Josephson array with an opposing second harmonic on the body-centred cubic lattice: moment bootstrap

On the infinite body-centred cubic lattice, each site has a phase θ and an integer charge n = −i∂/∂θ. A site has 8 neighbours. With θ_ij = θ_i − θ_j,
H = ½ Σ n_i² − 0.1 Σ_⟨ij⟩ cos θ_ij + 0.05 Σ_⟨ij⟩ cos 2θ_ij.
Bound the ground-state energy per site, e.

Bounds and proved ranges are rounded outwards (lower ends down, upper ends up). Gaps come from the rounded bounds.

A first lower bound is an uncertainty relation. Let C + iS = 0.1 Σ_j exp i(θ − θ_j) around a site, so that C² + S² ≤ 0.64. For A = n − i(2/3)S, A†A ≥ 0 reads n² ≥ (2/3)C − (4/9)S². Bounding each cos 2θ_ij by ±1, a site's energy is at least ½n² − ½C − 0.2 ≥ (2/9)C² − (1/6)C − 77/225, so e ≥ −0.374.

Trial states give the upper bounds −0.0285 from a mean-field product with |⟨exp iθ⟩| = 0.57; −0.0300 from a product of clusters of 4 sites.

The bootstrap works with the moments of a large periodic lattice's ground state, which stays a ground state when averaged over the space group, complex conjugation, the global phase and (θ, n) → (−θ, −n). Let 1 be a neighbour of site 0, with a prime for another such neighbour, and average over the choices. Products are Weyl-ordered. Then
e = ½⟨n²⟩ − 0.4⟨cos(θ₀ − θ₁)⟩ + 0.2⟨cos(2θ₀ − 2θ₁)⟩.
Minimizing this under constraints that the ground state obeys gives a lower bound. For any operators O, the matrix ⟨O†O′⟩ is positive (positivity), and ⟨[H, O]⟩ = 0 (stationarity). As no O can lower the energy, the matrix G(O, O′) = ½⟨O†[H, O′] + O′†[H, O]⟩ is positive too (stability). For example,
⟨[H, n₀ exp i(θ₀ − θ₁)]⟩ = −0.05 + 0.05⟨cos(θ₀ − θ₁)⟩ − 0.35⟨cos(θ₁ − θ₁′)⟩ − ⟨n₀n₁ cos(θ₀ − θ₁)⟩ + ⟨n₀² cos(θ₀ − θ₁)⟩ + 0.05⟨cos(2θ₀ − 2θ₁)⟩ − 0.05⟨cos(3θ₀ − 3θ₁)⟩ + 0.35⟨cos(θ₀ + θ₁ − 2θ₁′)⟩ + 0.35⟨cos(2θ₀ − θ₁ − θ₁′)⟩ − 0.35⟨cos(3θ₀ − θ₁ − 2θ₁′)⟩ = 0
G(n, n) = 0.4⟨cos(θ₀ − θ₁)⟩ − 0.8⟨cos(2θ₀ − 2θ₁)⟩
G(exp(iθ), exp(iθ)) = 1/2
G(n exp(iθ), n exp(iθ)) = 1/8 + (3/2)⟨n²⟩ + 0.4⟨cos(θ₀ − θ₁)⟩ − 0.8⟨cos(2θ₀ − 2θ₁)⟩
G(exp(iθ), n exp(iθ)) = 1/4 + ⟨n²⟩

The first rung is positivity for the operators 1, n₀, and n_j and exp ±iθ_0j for the 8 neighbours j of site 0. Later rungs add stationarity and stability, which grow with the moments in use, and these groups of operators (not counting any that the first rung has):
phases (18 operators): exp iθ, exp 2iθ within one step
two-step (108 operators): exp iθ_ik for two-step paths ijk that contain site 0
doubles (16 operators): exp 2iθ_ij on bonds at site 0
kicks (50 operators): exp iθ_i times 1, n_i, n_j or exp iθ_ij on the same bonds
currents (32 operators): n_i exp ±iθ_ij there
Each dual certificate is checked in interval arithmetic. Its residual is controlled by a priori bounds from ⟨n²⟩ ≤ 1.3, which holds because e is at most the energy of n = 0.

Each row keeps the earlier constraints. Where there was a choice, the first column shows the gap that each candidate would leave, and the best was taken. Gaps to −0.0300 are relative to the best trial state's gain over the state n = 0, which is 0.0300.
gap if added | added | moments | largest matrix | e ≥ | gap | seconds (other candidates excluded)
– | first rung | 13 | 26 | −0.2621 | 774% | 0.01
phases 774%, two-step 721%, doubles 242%, kicks 184%, currents 196%, stationarity 774%, stability 774% | kicks | 40 | 50 | −0.0852 | 184% | 0.05
phases 184%, two-step 176%, doubles 184%, currents 179%, stationarity 153%, stability 181% | stationarity | 40 | 50 | −0.0760 | 153% | 0.04
phases 153%, two-step 145%, doubles 153%, currents 152%, stability 153% | two-step | 126 | 134 | −0.0736 | 145% | 0.4
phases 145%, doubles 145%, currents 128%, stability 143% | currents | 137 | 166 | −0.0684 | 128% | 0.5
phases 128%, doubles 115%, stability 119% | doubles | 166 | 182 | −0.0646 | 115% | 0.6
phases 115%, stability 99% | stability | 768 | 182 | −0.0596 | 99% | 7
– | phases | 768 | 182 | −0.0596 | 99% | 7
The last rung has 34 stationarity equations. Its gap is 125% without two-step, 122% without currents, 119% without doubles, 115% without stability, 114% without stationarity and still 99% without kicks or without phases.

Some optimal moments of the first and last rungs follow. They are uncertified, and quantities at an optimum use their unrounded values. Extremizing a moment on the last rung, with the energy held below the best trial state's, proves a range for it. A dash marks a first-rung moment that isn't in e, or a range that wasn't calculated.
moment | first rung | last rung | proved range
⟨n²⟩ | 0.04 | 0.20 | 0.04 to 0.33
⟨cos(θ₀ − θ₁)⟩ | 0.30 | 0.40 | 0.11 to 0.50
⟨n₀n₁⟩ | – | −0.02 | −0.11 to 0.06
⟨cos(2θ₀ − 2θ₁)⟩ | −0.821 | 0.001 | –
At the last optimum, G(exp(iθ), n exp(iθ))² ≤ G(exp(iθ), exp(iθ)) G(n exp(iθ), n exp(iθ)) reads 0.454² ≤ 0.500 × 0.592. In all, −0.0596 ≤ e ≤ −0.0300. Fitted to the last rung's moments, the operator A ≈ n₀ − 0.13i Σ_j sin θ_0j + 0.036i Σ_j sin 2θ_0j has ⟨A†A⟩ = 0.0014 before rounding, against 0.20 for its first term alone, so its square is a nearly tight constraint.

With kicks, stationarity, two-step, currents and doubles added, at other Josephson couplings:
factor | e ≥ | trial state's e | ⟨n²⟩
1/4 | −0.0023 | −0.0003 | 0.001 to 0.019
1/2 | −0.0104 | −0.0013 | 0.004 to 0.12
2 | −0.245 | −0.198 | 0.22 to 0.50
4 | −0.672 | −0.616 | 0.38 to 0.67